Intermediate Hamiltonians for an algebraically screened charge

In the continuum in three dimensions, H = −½∇² + V(r) in atomic units, with V(r) = −1/(r(1 + 0.1r)³). Bound the lowest level E with ℓ = 0, by splitting off a solvable Coulomb Hamiltonian H₀ and projecting the rest on N functions. Errors, in brackets, are relative to the binding energy.

Bounds are rounded outwards (lower ones down, upper ones up), and the Sturmians' κ and Z in the safe direction. Errors come from the printed numbers.

Write H = H₀ + W with W > 0. By Cauchy–Schwarz, W ≥ Σ|i⟩(B⁻¹)ᵢⱼ⟨j| for any N functions, where Bᵢⱼ = ⟨i|1/W|j⟩. Bazley takes H₀'s lowest eigenstates, so the levels are bounded below by those of an N×N matrix, but capped at the first level of H₀ that is left out. Ritz's upper bound uses ⟨i|W|j⟩ in place of B⁻¹. Integrals and eigenvalues are enclosed in interval arithmetic, and errors are measured from the middle of a validated node count's interval. The tables give that matrix's lowest eigenvalue, the cap, and the resulting bounds.

For ℓ = 0, −0.26978721 < E < −0.26978720, and the next level is between −0.005948 and −0.005947. The base potential −1/r leaves W = 1/r − 1/(r(1 + 0.1r)³). H₀'s levels begin −0.5, −1/8 and −1/18, and its first two reduced radial functions are r e^(−r) and (1 − r/2)r e^(−r/2). In the first, ⟨1/W⟩ ≈ 4.39247, whose inverse 0.227662 replaces ⟨W⟩ ≈ 0.232004. For N = 2, with normalized functions, B ≈ [[4.39247, −0.424873], [−0.424873, 7.99223]] and B⁻¹ ≈ [[0.228839, 0.0121653], [0.0121653, 0.125768]].
N | matrix's lowest | cap | lower | Ritz | lower, next level
1 | −0.27234 | −1/8 | −0.2724 (0.97%) | −0.2679 (0.70%) | −0.125 (2000%)
2 | −0.271704 | −1/18 | −0.2718 (0.75%) | −0.26898 (0.30%) | −0.0556 (835%)
3 | −0.27156 | −1/32 | −0.2716 (0.67%) | −0.26913 (0.24%) | −0.0313 (426%)
4 | −0.27151 | −0.02 | −0.2716 (0.67%) | −0.26918 (0.23%) | −0.0200 (236%)
6 | −0.27147 | −1/98 | −0.2715 (0.63%) | −0.26922 (0.21%) | −0.01021 (72%)

Bound Coulomb states are not complete, but the Sturmians Sₙ, which are r e^(−κr) times Laguerre polynomials orthonormal in the weight 1/r, are. With a base −Z/r, they make H₀ + ½κ² diagonal, with entries κ(n + 1) − Z for n = 0, 1, …. Projecting W on Sₙ/r then proves E ≥ −½κ² if that diagonal plus B⁻¹ is positive, and no omitted entry is negative. Any Z ≥ 1 keeps W positive, and Z is taken about as large as the omitted entries allow. The Ritz column uses its own κ, at which −½κ² is its result. For N = 1, κ = 0.7383 and Z = 1.47 give the entries −0.7317 and 0.0066, and B⁻¹ ≈ 0.731760 lifts the first to 0.000060. For N = 2, κ = 0.73475 and Z = 2.2 give the entries −1.46525, −0.7305 and 0.00425. Then B ≈ [[0.6769981, 0.06393896], [0.06393896, 0.6225902]], and the sum [[0.0263263, −0.153182], [−0.153182, 0.891425]] has determinant 3.2×10⁻⁶.
N | κ | Z | lower | Sturmian Ritz | time
1 | 0.7383 | 1.47 | −0.2726 (1.0%) | −0.242 (10%) | 90 ms
2 | 0.73475 | 2.2 | −0.26993 (0.053%) | −0.2673 (0.92%) | 0.2 s
3 | 0.734578 | 2.9 | −0.269803 (0.0059%) | −0.26953 (0.095%) | 0.4 s
4 | 0.7345597 | 3.6 | −0.2697890 (0.00067%) | −0.269757 (0.011%) | 0.6 s
From below, two Sturmians beat the best result with six bound states.